Two-dimensional He in a trap, odd under reflection: a short moment bootstrap, with its complete proof

Electrons 1 and 2 move in the xy plane around a fixed nucleus of charge 2. Their distances from it are a and b, and from each other u, and ∇ acts on the coordinates of both. A harmonic trap of frequency 2.5 pulls both towards the nucleus. E is the lowest level with orbital angular momentum 0 whose spatial wave function is odd under y → −y. In atomic units
  H = −∇²/2 + V, with V = −2/a − 2/b + 1/u + 25a²/8 + 25b²/8.
A large variational calculation gives E ≈ 4.93057 (computed). The task is to bound E from below without a basis set, by a proof that can be checked by hand.

Use Hylleraas's coordinates s = a + b, t = a − b and u. Let p = ab, and let c = (a² + b² − u²)/(2ab) be the cosine of the angle at the nucleus. So V = 1/u − 2s/p + 25s²/16 + 25t²/16, and the configurations are |t| ≤ u ≤ s. The Cartesian coordinates x₁, y₁, x₂, y₂ are measured from the nucleus. The lowest state is unique and has no nodes beyond those that its symmetry forces, so it is χ times a function of s, t and u that is even in t, where χ = x₁y₂ − y₁x₂. As ∇²χ = 0, ∇²(χf) = χΔf, where Δf = ∇²f + 2∇χ·∇f/χ. Then
  |∇s|² = 2, |∇t|² = 2, |∇u|² = 2, ∇s·∇t = 0, ∇s·∇u = s(1 − c)/u, ∇t·∇u = t(1 + c)/u, Δs = 3s/p, Δt = −3t/p, Δu = 6/u.

Let ψ be the lowest state, ⟨X⟩ the mean of X with weight |ψ|², and g = ∇ ln(ψ/χ). For any function f, ⟨f(H − E)⟩ = 0, which after integrating by parts reads
  ⟨f|g|²/2 + f(V − E) − Δf/4⟩ = 0.
For any vector field Y, integrating by parts gives
  ⟨Y·g + div Y/2⟩ = 0,
where div includes the weight |χ|², so that div(h∇v) = ∇h·∇v + hΔv. Here Y and ∇f must stay bounded near the charges, have no jumps, and grow at most like a power, so that no boundary term is left. The bootstrap keeps a few of these identities, forgets that they come from a wave function, and allows any probability distribution of the configuration and of g that satisfies them. The bound is the lowest energy of any allowed distribution. An identity that this distribution already satisfies can't improve it alone. One that it violates may not either, if other distributions tie with it. To prove a bound, add the identities with multipliers, so that f and Y become sums, and κ multiplies the virial theorem, ⟨|g|²/2 − V′/2⟩ = 0, where V′ is the derivative of V with respect to a dilation, which multiplies each term by its degree in length. Completing the square in g gives
  ⟨f(V − E) − κV′/2 − Δf/4 + div Y/2 − |Y|²/(2(f + κ))⟩ ≤ 0, provided that f ≥ 0 and f + κ ≥ 0.
So if the function in these brackets is nowhere negative with E₀ in place of E, then (E − E₀)⟨f⟩ ≥ 0, and E ≥ E₀. “Proved” means that this was verified rigorously for all configurations by Bernstein subdivision. Proved bounds are rounded outwards. Limits are for ε → 0⁺, and a vanishing probability can still add to a mean that is large there. The distributions are rounded, so they meet even the kept identities only to within about 3% of their terms.

Each round scans a list of 11 simple identities for single additions, taking each f with its matching Y. It also looks for groups, by adding all the identities up to some degree and, if they gain, dropping the least useful in turn. It sets aside additions that gain too little, are numerically doubtful, or would make more than 8 identities in all. Of the rest it keeps the one with the largest estimate of ln(old gap/new gap)/(n + 1), even if another has a better bound. Here n is the number of identities added, and the gap is to the computed E. Any other additions shown are picked afterwards, and only if their bounds are worse and don't nearly tie. The tests on the distributions also come afterwards, and play no part in the choice.

Start with (1) and (2):
  (1) f = 1: ⟨|g|²⟩/2 + ⟨1/u⟩ − 2⟨s/p⟩ + 25⟨s²⟩/16 + 25⟨t²⟩/16 − E = 0.
  (2) Y = ∇s: ⟨∇s·g⟩ + 3⟨s/p⟩/2 = 0.
With f = 1 and Y = 2.3∇s, E ≥ 2.5 is proved.
The allowed distribution with the lowest energy is about this one (computed), which no wave function has:
  probability 1 at s = 1.3, t = 0, u = 1.3 (in line on opposite sides of the nucleus), with g = −2.3∇s

Round 1. Some of the candidate identities, tested on this distribution with E = 2.5:
  (3) Y = s∇s: ⟨s∇s·g⟩ + 1 + 3⟨s²/p⟩/2 = 0.
    Here the left side is −5.98 + 1.00 + 6.00 ≈ 1.02.
  (4) Y = ∇u: ⟨∇u·g⟩ + 3⟨1/u⟩ = 0.
    Here the left side is −4.60 + 2.31 ≈ −2.29.
  (5) Y = t∇t: ⟨t∇t·g⟩ + 1 − 3⟨t²/p⟩/2 = 0.
    Here the left side is 0 + 1.00 + 0 ≈ 1.00.
  (6) The virial theorem, from ⟨[H, G]⟩ = 0 for the generator G of dilations: ⟨|g|²⟩/2 + ⟨1/u⟩/2 − ⟨s/p⟩ − 25⟨s²⟩/16 − 25⟨t²⟩/16 = 0.
    Here the left side is 5.29 + 0.38 − 3.08 − 2.64 + 0 ≈ −0.05.
Adding identities to those kept so far would give (computed):
  (3): E ≥ 3.36
  (6): no gain (meaning under about 1% of what is left to gain)
  (3), (4) and (5): E ≥ 4.57
Keep (3), (4) and (5). Leaving one of them out would give, for example (computed):
  (3) and (4) alone: E ≥ 3.71
  (4) and (5) alone: E ≥ 2.89
With none left out, the optimum is near f = 1 and Y = (1.33 + 0.87s)∇s + 0.87t∇t − 0.158∇u.
The search goes on, and adds identities in one more round. A short proof is then sought for each round in turn, from the last back, and this is the latest round that gives one. The best bound proved along the way, by Bernstein subdivision, is E ≥ 4.63, with f = 1 and Y = (1.334 + 0.87s)∇s + 0.87t∇t + (0.08u − 0.245)∇u.

No short proof is found for E₀ = 4.5 or 4.4, so settle for E₀ = 4.3. Try larger and larger scales for the multipliers, rounding them to whole numbers one at a time and optimizing the rest again. The shortest proof found has f = 9 and Y = (12 + 8s)∇s + 8t∇t − 2∇u. Then
  Δf = 0
  div Y = −12/u + 32 + 36s/p + 24s²/p − 24t²/p
  |Y|² = 2(12 + 8s)² + 8 − 4s(1 − c)(12 + 8s)/u − 32t²(1 + c)/u + 128t²
  U = f(V − E₀) − Δf/4 + div Y/2 = 3/u − 22.7 + 12s²/p − 12t²/p + 14.0625s² + 14.0625t²
No term of f is negative, so it remains to show that 2fU ≥ |Y|². Multiply by D = 40u(s² − t²), which is positive:
  2DU = 240s² − 240t² + 2024s²u − 2024t²u + 1125s⁴u − 1125t⁴u
  D|Y|² = 11840s²u + 3840st² − 3840su² − 11840t²u + 15360s³u − 2560s²u² − 15360st²u + 2560t²u² + 5120s⁴u − 5120t⁴u
  N = D(2fU − |Y|²) = 2160s² − 2160t² + 6376s²u − 3840st² + 3840su² − 6376t²u − 15360s³u + 2560s²u² + 15360st²u − 2560t²u² + 5005s⁴u − 5005t⁴u
Using the symmetry, put t = svw and u = sv, with s ≥ 0, 0 ≤ v ≤ 1 and 0 ≤ w ≤ 1. Then
  N = s²N₁
  N₁ = 2160 + 6376sv − 15360s²v + 3840sv² + 5005s³v + 2560s²v² − 2160v²w² − 3840sv²w² − 6376sv³w² + 15360s²v³w² − 2560s²v⁴w² − 5005s³v⁵w⁴
    = 450sv(1 − v²w²)(5 − 3s)² + 490(1 − v²w²)(2 − 3sv)² + 940sv²(1 − w²)(2 − s)² + 8w²(1 − 2sv)²(1 − v²)(17 + 75sv) + 940sv(1 + vw²)(1 − s)²(1 − v) + 4(1 − w²)(34 + 14sv + 255sv² + 6s²v² + 600s³v⁵w²) + (1 − v²w²)(64 + 10sv + 20s²v + 15s³v + 6s²v² + 2605s³v³w²)
In the final forms, every term is a product of squares and of factors that are nonnegative in the allowed ranges, so N ≥ 0 everywhere, and E ≥ 4.3.